Moment bounds for ions of spin 1 and 3/2 joined by a ligand at 105°

The cluster has seven orbitals and nine electrons, with model parameters in eV:
- ion A: orbitals d₁ and d₂ at ε = −1.4; U = 4, J = 0.8
- ligand L: orbitals x and y at ε = −8; U = 4, J = 0.8
- ion B: orbitals d₁, d₂ and d₃ at ε = −3.8; U = 4, J = 0.8
Each atom has Σ εᵢnᵢ + U Σ nᵢ↑nᵢ↓, plus Kanamori's (U − 5J/2)nᵢnⱼ − 2J Sᵢ·Sⱼ + J(c†ᵢ↑c†ᵢ↓cⱼ↓cⱼ↑ + h.c.) for each pair of its orbitals. The hopping −t Σσ (c†ᵢσ cⱼσ + h.c.) has t = 0.63 for A(d₁)–L(x); t = −0.63 for B(d₁)–L(x); t = 0.49 for A(d₁)–L(y) and B(d₁)–L(y).

E(S) is this finite model's lowest energy with total spin S, measured from −23.8 eV, the rounded minimum without hopping. Do high-degree operators on single atoms or bilinears between atoms give the better lower bound?

Bounds are rounded outwards (lower ones down, upper ones up). Gaps and percentages come from the printed numbers, and those marked ≤ are rounded up.

Writing n(s) for n electrons with spin s, the interacting atoms have these lowest energies at and near their fillings:
- A: 1(1/2) at −1.4; 2(0) at 0.4; 2(1) at −1.2; 3(1/2) at 3.8
- L: 2(0) at −12.8; 2(1) at −14.4; 3(1/2) at −16; 4(0) at −16
- B: 2(0) at −4.4; 2(1) at −6; 3(1/2) at −4.2; 3(3/2) at −6.6; 4(0) at 0; 4(1) at −1.6

Without hopping, a lowest state has 2(1) on A, 4(0) on L and 3(3/2) on B, at −1.2 − 16 − 6.6. With it, numerical eigenvectors give E(1/2) ≤ −0.24797, E(3/2) ≤ −0.24781 and E(5/2) ≤ −0.24755. For certified lower bounds we minimize ⟨H⟩ over symmetric moments that make ⟨X†Y⟩ positive semidefinite for X and Y in one list for the whole cluster, in a state annihilated by Σnᵢ − 9, by the total Sᶻ − S and S⁺, and by operators that lead to an impossible sector. The list always has 1, c, c† and the bilinears within each atom.

One route adds the bilinears between atoms, which gives the D, Q and G conditions. The other makes each interacting atom's density matrix positive, and adds the spin-½ parts of its cubic operators c†cc and quintic ones c†c†ccc, with adjoints, in which just one orbital, a hopping one, appears an odd number of times. For example, with A's orbitals numbered in order, the commutator of c₁↑ with that atom's energy is −1.4c₁↑ + 4n₁↓c₁↑ + 1.6n₂↑c₁↑ + 2.4n₂↓c₁↑ − 0.8S⁻₂c₁↓ + 0.8c†₁↓c₂↓c₂↑. Spin dressing adds Sᶻc↑ + S⁻c↓, with an ion's spin and another atom's hopping electron.

constraints | moments for each S | seconds | E(1/2) ≥ | E(3/2) ≥ | E(5/2) ≥ | gap/|E(1/2)|
atomic density matrices | 211, 211, 211 | 1.1 | −0.3054 | −0.2796 | −0.24829 | 23%
those + cubic | 451, 451, 451 | 3.0 | −0.2526 | −0.2515 | −0.24756 | 1.9%
those + cubic + quintic | 1335, 1335, 1335 | 49 | −0.2525 | −0.2513 | −0.24756 | 1.8%
DQG | 359, 359, 359 | 1.7 | −0.24802 | −0.24783 | −0.24756 | ≤0.03%
DQG + atomic density matrices | 409, 409, 409 | 3.3 | −0.24802 | −0.24783 | −0.24756 | 0.020%
both routes | 1453, 1453, 1453 | 68 | −0.24800 | −0.24783 | −0.24756 | ≤0.02%
both + spin dressing | 1807, 1807, 1807 | 121 | −0.24799 | −0.24783 | −0.24756 | ≤0.01%

For the doublet, which hopping takes down to −0.248 eV, DQG ends within 0.05 meV, while the atomic route leaves 4.53 meV. These are some uncertified optimal moments for S = 1/2, each rounded on its own, where a hop is Σσ (c†c + h.c.).

mean of | first row | with cubic | DQG | last row | trial state, symmetrized
electrons in A(d₁) | 1.000 | 1.009 | 1.023 | 1.023 | 1.023
electrons in A(d₂) | 1.000 | 1.013 | 1.000 | 1.000 | 1.000
electrons in L(x) | 1.942 | 1.969 | 1.970 | 1.970 | 1.970
electrons in L(y) | 1.996 | 1.982 | 1.983 | 1.983 | 1.983
electrons in B(d₁) | 1.000 | 1.013 | 1.023 | 1.023 | 1.023
electrons in B(d₂) | 1.030 | 1.008 | 1.000 | 1.000 | 1.000
spin squared on A | 2.000 | 1.973 | 1.971 | 1.971 | 1.971
spin squared on B | 3.643 | 3.701 | 3.709 | 3.709 | 3.709
hop A(d₁)–L(x) | 0.458 | 0.251 | 0.242 | 0.242 | 0.242
hop A(d₁)–L(y) | 0.036 | 0.190 | 0.182 | 0.182 | 0.182
hop L(x)–B(d₁) | −0.457 | −0.249 | −0.242 | −0.242 | −0.242
hop L(y)–B(d₁) | 0.036 | 0.188 | 0.182 | 0.182 | 0.182
spin product of A and B | −2.427 | −2.448 | −2.451 | −2.451 | −2.451

Scaling every hopping changes the comparison as follows, leaving out S = 5/2 (within 1 meV throughout).

S | factor | E(S) ≤ | with cubic | gap | DQG | gap
1/2 | 0.25 | −0.015896 | −0.015916 | ≤0.13% | −0.015898 | ≤0.02%
1/2 | 0.5 | −0.063253 | −0.06355 | 0.47% | −0.063257 | ≤0.01%
1/2 | 2 | −0.92624 | −0.9855 | 6.4% | −0.92668 | 0.048%
1/2 | 4 | −3.0960 | −3.539 | 14% | −3.1031 | 0.23%
3/2 | 0.25 | −0.015896 | −0.015913 | 0.11% | −0.015897 | ≤0.01%
3/2 | 0.5 | −0.063242 | −0.06349 | 0.39% | −0.063243 | ≤0.01%
3/2 | 2 | −0.92407 | −0.9661 | 4.5% | −0.92413 | ≤0.01%
3/2 | 4 | −3.0747 | −3.415 | 11% | −3.0758 | 0.036%